Handy–Bessis bounds for the potential −4/r + r⁶ (three dimensions, ℓ = 1)

A particle in three dimensions has H = p² + V(r), with V = −4/r + r⁶ and ħ = 2m = 1. Its angular momentum is ℓ = 1. Bound the lowest level of this sector, E₀.

Bounds, including derived ones, are rounded outwards (lower ones down, upper ones up). Widths come from the printed numbers.

The reduced radial function u obeys −u″ + Uu = Eu, with U = 2r⁻² − 4r⁻¹ + r⁶, and vanishes at the origin like r². The lowest state has no node, so μₜ = ∫rᵗ Gu dr, with G = r², are the moments of a positive measure. For a test function Gh, (H − E)Gh = GR with
  R = −h″ − 4r⁻¹h′ + (r⁶ − 4r⁻¹ − E)h.
At E = E₀, ∫GRu dr = 0. Taking h = rᵗ gives
  μₜ₊₆ − Eμₜ − 4μₜ₋₁ − t(t + 3)μₜ₋₂ = 0
With μ₀ = 1, in terms of E, μ₁, μ₋₁, μ₂ and μ₃,
  μ₆ = E + 4μ₋₁
  μ₇ = 4 + Eμ₁ + 4μ₋₁
  μ₈ = 10 + 4μ₁ + Eμ₂
  μ₉ = 18μ₁ + 4μ₂ + Eμ₃

Their Hankel matrix must be positive, also when weighted by r⁻¹. For instance,
  μ₄μ₆ − μ₅² = Eμ₄ + 4μ₄μ₋₁ − μ₅² ≥ 0
  μ₅μ₇ − μ₆² = −E² + 4μ₅ − 8Eμ₋₁ + Eμ₁μ₅ + 4μ₅μ₋₁ − 16μ₋₁² ≥ 0
Where that fails, some h has R > 0, which the integral above forbids at E₀. At E = 2.4,
  h = r² − 3.5r + 3.2
  h′ = 2r − 3.5
  h″ = 2
  R = r⁸ − 3.5r⁷ + 3.2r⁶ − 2.4r² + 4.4r − 3.68 + 1.2r⁻¹
R is positive for r > 0, with minimum 0.072 at r ≈ 0.761. As h > 0 too, the local energy E + R/h exceeds E, and E₀ > 2.4 (Barta).
At E = 3.9,
  h = r⁴ − 4.2r³ + 2.5r² + 8.92r − 10.16
  h′ = 4r³ − 12.6r² + 5r + 8.92
  h″ = 12r² − 25.2r + 5
  R = r¹⁰ − 4.2r⁹ + 2.5r⁸ + 8.92r⁷ − 10.16r⁶ − 3.9r⁴ + 12.38r³ − 20.95r² + 30.812r − 21.056 + 4.96r⁻¹
R is positive for r > 0, with minimum 0.040 at r ≈ 1.29. Here h changes sign at r ≈ 1.80. Kept only where h < 0, so that hR < 0, the test function is a trial state of energy below E, so E₀ < 3.9.
The table has the best bounds found as more moments are used, each with an exactly checked h. Diagonalization guides the search for E. The interval's width is relative to the first excitation energy in this sector, E₁ − E₀ ≈ 12.4.

moments up to | matrix size | E₀ | width | seconds
r⁶ | 4 | none | — | 0.02
r⁸ | 5 | ≥ 2.8 | — | 0.03
r¹⁰ | 6 | [2.9, 3.85] | 0.077 | 0.04
r¹² | 7 | [3.60, 3.85] | 0.020 | 0.04
r¹⁴ | 8 | [3.620, 3.676] | 0.0045 | 0.05
r¹⁶ | 9 | [3.652, 3.666] | 0.0011 | 0.06
r²⁰ | 11 | [3.65732, 3.65800] | 5.5×10⁻⁵ | 0.09
r²⁴ | 13 | [3.657694, 3.657726] | 2.6×10⁻⁶ | 0.1
r²⁸ | 15 | [3.6577171, 3.6577186] | 1.2×10⁻⁷ | 0.2

With moments up to r¹⁰: without the matrix weighted by r⁻¹, only E₀ ≥ 1.8 is found. Any positive factor may multiply both the measure and the test function, which changes the recursion. With moments up to r¹⁰, and factors scaled to the diagonalized state's size:

factor | E₀ | width
exp(−r) | [3.17, 4.5] | 0.11
exp(−3r) | [2.7, 4.9] | 0.18
exp(−7r) | [2.4, 10.0] | 0.61
exp(−0.6r²) | [3.54, 4.3] | 0.061
exp(−1.5r²) | [3.31, 3.76] | 0.036
exp(−4r²) | [−52.8, 9.0] | 5.0

With the factor exp(−1.5r²),
  R = −h″ + (6r − 4r⁻¹)h′ + (r⁶ − 9r² + 15 − 4r⁻¹ − E)h
  μₜ₊₆ − 9μₜ₊₂ + [3(2t + 5) − E]μₜ − 4μₜ₋₁ − t(t + 3)μₜ₋₂ = 0
At E = 3.6,
  h = r⁶ − 5.7r⁵ + 12r⁴ − 13.6r³ + 10.9r² − 5.37r + 4.05
  h′ = 6r⁵ − 28.5r⁴ + 48r³ − 40.8r² + 21.8r − 5.37
  h″ = 30r⁴ − 114r³ + 144r² − 81.6r + 21.8
  R = r¹² − 5.7r¹¹ + 12r¹⁰ − 13.6r⁹ + 1.9r⁸ + 45.93r⁷ − 56.55r⁶ − 117.58r⁵ + 295.5r⁴ − 171.51r³ − 62.99r² + 107.762r − 41.35 + 5.28r⁻¹
R is positive for r > 0, with minimum 0.010 at r ≈ 0.804. Also h > 0, so E₀ > 3.6.
At E = 3.8,
  h = r⁴ − 2r³ + 0.2r² + 0.9r − 2.4
  h′ = 4r³ − 6r² + 0.4r + 0.9
  h″ = 12r² − 12r + 0.4
  R = r¹⁰ − 2r⁹ + 0.2r⁸ + 0.9r⁷ − 11.4r⁶ + 18r⁵ + 33.4r⁴ − 70.5r³ + 6.24r² + 50.68r − 32.48 + 6r⁻¹
R is positive for r > 0, with minimum 0.020 at r ≈ 0.947. Here h changes sign at r ≈ 1.98, so E₀ < 3.8.

moments up to | E₀ with this factor | width | seconds
r⁶ | none | — | 0.01
r⁸ | [2.1, 5.9] | 0.31 | 0.03
r¹⁰ | [3.31, 3.76] | 0.036 | 0.03
r¹² | [3.614, 3.73] | 0.0094 | 0.04
r¹⁴ | [3.651, 3.674] | 0.0019 | 0.05
r¹⁶ | [3.6541, 3.6584] | 3.5×10⁻⁴ | 0.07
r²⁰ | [3.65766, 3.65782] | 1.3×10⁻⁵ | 0.1
r²⁴ | [3.6577173, 3.6577230] | 4.6×10⁻⁷ | 0.2
r²⁸ | [3.6577181, 3.6577184] | 2.4×10⁻⁸ | 0.2

E₀ is concave in the coefficient of r⁶ in V, with slope ⟨r⁶⟩. The same method gives E₀ ≥ 3.497151 at 0.9 and E₀ ≥ 3.807333 at 1.1. The chords to E₀ ≤ 3.6577184 at 1 put ⟨r⁶⟩ in [1.49, 1.61], and diagonalization gives 1.55.

Let E* be the lowest level for ℓ = 2. With test functions r³ exp(−1.5r²) h,
  R = −h″ + (6r − 6r⁻¹)h′ + (r⁶ − 9r² + 21 − 4r⁻¹ − E)h
  μₜ₊₆ − 9μₜ₊₂ + [3(2t + 7) − E]μₜ − 4μₜ₋₁ − t(t + 5)μₜ₋₂ = 0
  μ₆ = −21 + E + 4μ₋₁ + 9μ₂
  μ₇ = 4 − 27μ₁ + Eμ₁ + 6μ₋₁ + 9μ₃
  μ₈ = 14 + 4μ₁ − 33μ₂ + Eμ₂ + 9μ₄
At E = 8.7,
  h = r⁴ − 7r³ + 15r² − 11r + 8
  h′ = 4r³ − 21r² + 30r − 11
  h″ = 12r² − 42r + 30
  R = r¹⁰ − 7r⁹ + 15r⁸ − 11r⁷ − r⁶ + 63r⁵ − 98.7r⁴ − 117.1r³ + 284.5r² − 93.3r − 67.6 + 34r⁻¹
R is positive for r > 0, with minimum 0.33 at r ≈ 1.22. Also h > 0, so E* > 8.7.
At E = 9.54,
  h = r⁴ − 2r³ + 0.6r² + 0.3r − 2.2
  h′ = 4r³ − 6r² + 1.2r + 0.3
  h″ = 12r² − 12r + 1.2
  R = r¹⁰ − 2r⁹ + 0.6r⁸ + 0.3r⁷ − 11.2r⁶ + 18r⁵ + 30.06r⁴ − 65.62r³ + 5.876r² + 50.838r − 34.812 + 7r⁻¹
R is positive for r > 0, with minimum 0.016 at r ≈ 0.919. Here h changes sign at r ≈ 1.92, so E* < 9.54.
Moments up to r²⁸ put E* in [9.3409768, 9.3409772], and E* − E₀ in [5.6832584, 5.6832591].